A ±J spin glass on the checkerboard lattice, repeating every 18 sites

The infinite checkerboard lattice consists of the integer points (x, y) with x + y odd, with metric R² = x² + y². Only symmetries that also keep the grid of points with x and y both even count. Spins σ = ±1 have H = −Σ J σσ′, with bonds on the pairs at R² = 2 and those at 4 with a grid point at their midpoint. The couplings have periods (6,0) and (0,6). A cell's sites are a (1,0), b (3,0), c (5,0), d (0,1), e (2,1), f (4,1), g (1,2), h (3,2), i (5,2), j (0,3), k (2,3), l (4,3), m (1,4), n (3,4), o (5,4), p (0,5), q (2,5), r (4,5). Two letters name a bond, which may cross into the next cell. Unless listed, J = 1.

Sample 1: J = −1 on cr, fh, hl, jp, ln, no.
Sample 2: J = −1 on bq, cd, cp, dj, eq, fl, nr, op.
Sample 3: J = −1 on ab, ap, br, cp, eg, fi, fr, gi, gk, jm, jp, km, ln, mn, nr, op.
Sample 4: J = −1 on bc, bq, dg, eg, gi, gj, jm, jo, kq, ln, mp, mq, no.

Bound each sample's ground-state energy per cell, E₀, over all configurations of the infinite lattice.

Per cell, E = −S + 2W, where S is the sum of the strengths |J|, and W is that sum over the broken (positive) terms. A loop with a negative product of J is frustrated: it must break a bond. If such loops are weighted so that those through each term add to at most its strength, their total weight is at most W. Those tried here repeat no letter, and loops must close in the infinite lattice.

Sample 1 has S = 54. Its shortest candidates have 3 terms (bcr, cfr, fhi, hil, jmp, jop, lnr, nor), and the best weights give W ≥ 4. Breaking cr, hi, jp, nr in every cell would pay for these, but gives behf no break. Allowing up to 4, 5 terms (18, 40 candidates) gives 5, 6.
The certificate puts weight 1 on cfr, hil, jmp, nor, behf, bqnlr. So E₀ ≥ −54 + 2·6 = −42.
Setting σ = +1 on the whole cell breaks cr, fh, hl, jp, ln, no, so W = 6 and E₀ = −42. The shortest loops proved 67% of W.

Sample 2 has S = 54. Its shortest candidates have 3 terms (abq, acd, acp, aeq, dgj, dij, fhl, fil, jop, lnr, mop, nor), and the best weights give W ≥ 6. Breaking ac, aq, dj, fl, nr, op in every cell would pay for these, but gives cdif no break. Allowing up to 4, 5 terms (25, 51 candidates) gives 7, 8.
The certificate puts weight 1 on aeq, acp, dgj, fhl, lnr, mop, cdif, bqnor. So E₀ ≥ −54 + 2·8 = −38.
Setting σ = +1 on the whole cell breaks bq, cd, cp, dj, eq, fl, nr, op, so W = 8 and E₀ = −38. The shortest loops proved 75% of W.

Sample 3 has S = 54. Its shortest candidates have 3 terms (abe, abq, adp, bcr, cdp, cfr, dgi, egh, fhi, fil, ghk, gij, jmo, kmq, lno, mnq, mop, nor), and the best weights give W ≥ 9. Breaking ab, cr, dp, fi, gh, gi, mo, mq, no in every cell would pay for these, but gives adge no break. Allowing up to 4, 5 terms (41, 77 candidates) gives 11, 12.
The certificate puts weight 1 on adp, abe, cfr, dgi, egh, fhi, mnq, gjmk, hknl, jomp, lonr, bcpor. So E₀ ≥ −54 + 2·12 = −30.
Setting σ = +1 only on m, p, r breaks ab, cr, dp, eg, fi, gi, gk, ln, lr, mo, mq, or, so W = 12 and E₀ = −30. The shortest loops proved 75% of W. A ground state can break terms with spare strength only at zero density, and here these are ac, aq, bf, bq, cd, dj, ek, eq, fl, ij, il, kq.

Sample 4 has S = 54. Its shortest candidates have 3 terms (abq, bcf, bcr, beq, egh, egk, jop, knq, lnr, mnq, mop, nor), and the best weights give W ≥ 6. Breaking bc, bq, eg, nq, nr, op in every cell would pay for these, but gives hknl no break. Allowing up to 4, 5 terms (27, 55 candidates) gives 8, 9.
The certificate puts weight 1 on beq, bcr, egk, mnq, mop, nor, hknl, ijol, adghe. So E₀ ≥ −54 + 2·9 = −36.
Setting σ = +1 only on g, k, m, n breaks bc, bq, ek, gh, hk, jo, mo, nq, nr, so W = 9 and E₀ = −36. The shortest loops proved 67% of W. Strength is spare on ab, ac, ap, aq, bf, cd, cf, cp, di, dj, dp, fh, fi, fl, fr, gi, gj, hi, jm, jp, km, kq, lr.

All this took 0.3 s, with the cell's loops already listed.